Bounds on the pair-binding energy of an 11-site piece of the triangular lattice in the attractive Hubbard model

The sites, with one orbital each, lie on a triangular grid:

   1   2   3   4
 5   6       7   8   9
                  10  11

The 16 nearest-neighbour bonds are 1–2–3–4, 5–6, 7–8–9–10–11, 1–5, 1–6, 2–6, 3–7, 4–7, 4–8, 8–10 and 9–11. The Hamiltonian is H = −t Σ hᵢⱼ + U Σ nᵢ↑nᵢ↓, where hᵢⱼ = Σσ (c†ᵢσ cⱼσ + h.c.) hops along a bond. Here t = 1 and U = −4, so energies are in units of t.

E(N) is the lowest energy of this finite lattice model with N electrons and any spin. We bound Δ = E(10) + E(8) − 2E(9).

Bounds are rounded outwards (lower ones down, upper ones up). Differences and percentages come from the printed numbers.

The one-electron levels are −3.0532, −2.6290, −2, −0.4573, 0.2994, 1 (four times), 1.7025 and 2.1375, so nine free electrons leave an open shell, with one in the orbital at 0.2994. Site by site, the frontier orbital is (0.07, 0.38, −0.25, −0.15, −0.47, 0.07, −0.15, 0.45, 0.08, 0.08, −0.56) at 0.2994.

energy | N = 8 | N = 9 | N = 10 | second difference
free electrons | −16.2790 | −15.9796 | −15.6802 | 0.0000
least interaction energy | −16 | −16 | −20 | −4
best determinant found (upper bounds) | −22.998 | −24.292 | −26.775 | −1.189
Lanczos vector (upper bounds) | −24.590 | −25.731 | −28.204 | −1.332

The Lanczos vectors have spins 0, 1/2 and 0. To prove Δ < 0, a lower bound on E(9) must exceed the mean of its neighbours' upper bounds, −26.397. For each N we minimize ⟨H⟩ over moments for which ⟨A†B⟩ is a positive semidefinite matrix and ⟨A†(Σnᵢ − N)⟩ = 0, averaging over the eight permutations of the sites that preserve H, and verify the dual solution in interval arithmetic. For N = 9 every multiplet has a member with total Sᶻ = ½, so that is fixed too. Rung 0 draws A and B from 1, cᵢσ, nᵢ, nᵢ↑nᵢ↓, cᵢ↑cᵢ↓ and the spins Sᵢ, and each later rung adds a family, all together with adjoints, spin-rotated images and i ↔ j.

rung | added | most moments | seconds | E(8) ≥ | E(9) ≥ | E(10) ≥ | Δ ≥ | Δ ≤
0 | – | 418 | 0.3 | −32.279 | −31.980 | −35.681 | −16.498 | 11.166
1 | nᵢ↓cᵢ↑ on the 11 sites | 598 | 0.5 | −25.402 | −26.931 | −29.345 | −3.285 | 1.068
2 | c†ⱼ↓cᵢ↑cᵢ↓ on the 16 bonds | 1354 | 2.6 | −25.299 | −26.609 | −29.122 | −2.959 | 0.424
3 | nᵢcⱼ↑ on the 16 bonds | 2470 | 8.6 | −24.853 | −26.156 | −28.470 | −1.861 | −0.482
4 | c†ᵢσ cⱼσ′ and cᵢσ cⱼσ′ on the 16 bonds | 3460 | 22 | −24.837 | −26.130 | −28.458 | −1.833 | −0.534
5 | c†ₖ↓cᵢ↑cᵢ↓ on the 11 pairs i, k two bonds apart | 4452 | 34 | −24.782 | −26.066 | −28.414 | −1.734 | −0.662

Rung 3 is the first to prove Δ < 0, so no chemical potential makes N = 9 the ground state. Moving one electron between two separate copies that hold 9 each lowers their total energy by 0.662 to 1.734. The last brackets on the three energies are 0.192, 0.335 and 0.210 wide, which makes that on Δ 1.072 wide, or 80% of the trial states' |Δ|.

Rung 3 gives these bounds when it is told less about the sector. With only the mean number fixed, it admits an equal mixture of 8 and 10 electrons, so no list of operators could prove Δ < 0.

rung 3 with | E(8) ≥ | E(9) ≥ | E(10) ≥ | Δ ≥ | Δ ≤
no condition on Sᶻ | −24.853 | −26.734 | −28.470 | −1.861 | 0.674
only ⟨Σnᵢ⟩ = N | −24.853 | −26.734 | −28.470 | −1.861 | 0.674

These are some of the last rung's uncertified moments, with the symmetry-averaged trial states' in brackets.

moment | N = 8 | N = 9 | N = 10
⟨n₁⟩ | 0.594 (0.584) | 0.588 (0.555) | 0.597 (0.554)
⟨n₂⟩ | 1.020 (1.118) | 1.123 (1.222) | 1.286 (1.374)
⟨n₃⟩ | 0.909 (0.862) | 1.033 (0.994) | 1.084 (1.024)
⟨n₄⟩ | 0.625 (0.656) | 0.621 (0.602) | 0.666 (0.647)
⟨n₅⟩ | 0.876 (0.927) | 1.118 (1.181) | 1.349 (1.398)
⟨n₈⟩ | 0.805 (0.720) | 1.044 (1.076) | 1.170 (1.242)
⟨n₉⟩ | 0.633 (0.654) | 0.598 (0.572) | 0.629 (0.591)
Σ⟨nᵢ↑nᵢ↓⟩ | 2.696 (2.655) | 3.051 (2.941) | 3.785 (3.745)

Around other electron numbers, rung 3 gives:

N | E(N) ≥ | E(N) ≤ | Δ ≥ | trial Δ | Δ ≤
5 | −16.765 | −16.666 | – | – | –
6 | −20.411 | −20.329 | 1.809 | 2.175 | 2.339
7 | −22.084 | −21.817 | −1.630 | −1.285 | −0.751
8 | −24.853 | −24.590 | 0.940 | 1.632 | 2.158
9 | −26.156 | −25.731 | −1.861 | −1.332 | −0.482
10 | −28.470 | −28.204 | 0.862 | 1.692 | 2.224
11 | −29.390 | −28.985 | −2.003 | −1.473 | −0.663
12 | −31.503 | −31.239 | 0.836 | 1.695 | 2.223
13 | −32.252 | −31.798 | – | – | –